Sums of squares for the ANNNI chain

Each site n ∈ ℤ has a spin ½, with Pauli matrices Xₙ, Yₙ, Zₙ, and

H = Σₙ [−XₙXₙ₊₁ + 1.5 XₙXₙ₊₂ − Zₙ].

Bound the ground-state energy per site, e, by writing H as a constant plus squares.

Bounds are rounded outwards (lower ones down, upper ones up), but values after ≈ are rounded to the nearest. Gaps come from the printed numbers, unless stated otherwise.

Term by term, e ≥ −3.5. Anticommuting terms do better: (1.5X₁X₃ − Z₁)² = 3.25, which leaves −X₁X₂, so e ≥ −√3.25 − 1 ≥ −2.803.

A square A†A has a nonnegative mean, and a Pauli string's lies in [−1, 1]. Write ≃ for equality once summed over translates.
A = 10X₁ − 4X₂ + 12X₃ + 7iY₃ has A†A = 309 − 168Z₃ − 80X₁X₂ − 96X₂X₃ + 240X₁X₃ ≃ 309 − 168Z₁ − 176X₁X₂ + 240X₁X₃.
The summand of H is then ≃ (1/176) A†A − 309/176 − (1/22) Z₁ + (3/22) X₁X₃, so e ≥ −309/176 − 1/22 − 3/22 = −31/16 ≈ −1.9375.

A better choice:
B = 3 − 5Z₃ + X₄X₅ − 4iX₁Y₃ has B†B = 51 − 30Z₃ + 6X₄X₅ + 40X₁X₃ − 10Z₃X₄X₅ ≃ 51 − 30Z₁ + 6X₁X₂ + 40X₁X₃ − 10Z₁X₂X₃.
C = 9 − 5Z₁ − 3X₁X₂ − 2X₂X₃ + 7X₁X₃ has C†C = 168 − 90Z₁ − 82X₁X₂ − 78X₂X₃ + 138X₁X₃ + 20Z₁X₂X₃ ≃ 168 − 90Z₁ − 160X₁X₂ + 138X₁X₃ + 20Z₁X₂X₃.
The summand of H is then ≃ 0.0131 B†B + 0.00674 C†C − 1.80042 − 0.0004 Z₁ − 0.0002 X₁X₂ + 0.04588 X₁X₃ − 0.0038 Z₁X₂X₃, so e ≥ −1.80042 − 0.0004 − 0.0002 − 0.04588 − 0.0038 = −1.8507.

A better choice:
D = 10 − 5Z₅ − 4X₃X₄ − 5X₄X₅ + 3iX₁Y₃ + 9X₃X₅ has D†D = 256 − 100Z₅ − 170X₃X₄ − 172X₄X₅ + 220X₃X₅ + 40X₃X₄Z₅ + 24X₁Z₃X₄ − 54X₁Z₃X₅ ≃ 256 − 100Z₁ − 342X₁X₂ + 220X₁X₃ + 40X₁X₂Z₃ + 24X₁Z₃X₄ − 54X₁Z₃X₅.
E = 12 − 12Z₃ − X₂X₃ − X₃X₄ − 7iX₁Y₃ + 7X₃X₅ has E†E = 388 − 288Z₃ − 24X₂X₃ − 24X₃X₄ − 14X₄X₅ + 168X₁X₃ + 2X₂X₄ + 168X₃X₅ − 14X₂X₅ − 14X₁X₂Z₃ − 14X₁Z₃X₄ + 98X₁Z₃X₅ ≃ 388 − 288Z₁ − 62X₁X₂ + 338X₁X₃ − 14X₁X₄ − 14X₁X₂Z₃ − 14X₁Z₃X₄ + 98X₁Z₃X₅.
F = 5Z₃ + 2X₂X₃ + X₃X₄ + 6iX₁Y₃ − 3Y₁Y₃ + 2X₃X₅ has F†F = 79 − 36Z₁ + 4X₄X₅ + 60X₁X₃ + 4X₂X₄ + 8X₂X₅ − 24X₁X₂Z₃ − 12X₁Z₃X₄ − 24X₁Z₃X₅ ≃ 79 − 36Z₁ + 4X₁X₂ + 64X₁X₃ + 8X₁X₄ − 24X₁X₂Z₃ − 12X₁Z₃X₄ − 24X₁Z₃X₅.
The summand of H is then ≃ 0.00257 D†D + 0.00218 E†E + 0.0031 F†F − 1.74866 − 0.00356 Z₁ + 0.0017 X₁X₂ − 0.00064 X₁X₃ + 0.00572 X₁X₄ + 0.00212 X₁X₂Z₃ + 0.00604 X₁Z₃X₄ − 0.00046 X₁Z₃X₅, so e ≥ −1.7689, after subtracting the sizes of the leftover strings.

Matrix-product states of bond dimension χ give e ≤ −1.670 (χ = 2) and −1.673 (χ = 4 to 32). From its unrounded means, the best has ⟨D†D⟩ = 12.6, ⟨E†E⟩ = 15 and ⟨F†F⟩ = 3.37. With their weights these contribute 0.032 + 0.033 + 0.010 = 0.075 to its excess of about 0.096 over −1.7689, and the leftover strings the rest. The best product state found has −1.66667, which puts the correlation energy at about 0.00633. Gaps to −1.673 below are fractions of that.

A semidefinite program finds the best squares built from all strings, of limited length, in a window of sites, with leftover terms of H bounded by their size:

most factors | most sites spanned | window | strings | e ≥ | gap | time
1 | 1 | 4 | 13 | −1.851 | 28× | 0.02 s
1 | 1 | 12 | 37 | −1.791 | 19× | 0.03 s
2 | 2 | 4 | 40 | −1.839 | 26× | 0.02 s
2 | 2 | 10 | 112 | −1.784 | 18× | 0.2 s
2 | 3 | 6 | 100 | −1.721 | 758% | 0.1 s
3 | 3 | 4 | 112 | −1.806 | 21× | 0.07 s
3 | 3 | 6 | 208 | −1.718 | 711% | 0.5 s
2 | 3 | 10 | 184 | −1.695 | 348% | 0.4 s
3 | 3 | 8 | 304 | −1.694 | 332% | 3 s
3 | 4 | 6 | 397 | −1.718 | 711% | 3 s

So −1.694 ≤ e ≤ −1.673. The lower bound comes from the row (3, 3, 8), by a separate certificate that is not printed. The row (2, 3, 10) falls from −1.695 to −1.753 when the squares may not use XₙXₙ₊₂ anywhere, −1.753 without XₙXₙ₊₁, −1.703 without XₙYₙ₊₂, −1.703 without YₙXₙ₊₂, −1.699 without the identity, −1.699 without Zₙ and −1.697 without XₙYₙ₊₁. Dropping Xₙ alone widens its unrounded gap by under 1%. Other strings, which it uses no more than these, were not tested.

uncertified mean | best row's optimum | trial state
XₙXₙ₊₁ | 0.009 | 0.004
XₙXₙ₊₂ | −0.833 | −0.870
Zₙ | 0.434 | 0.364
XₙXₙ₊₃ | −0.010 | −0.002
XₙXₙ₊₁Zₙ₊₂ | 0.020 | 0.010
XₙZₙ₊₂Xₙ₊₃ | 0.001 | 0.006
XₙZₙ₊₂Xₙ₊₄ | 0.266 | 0.272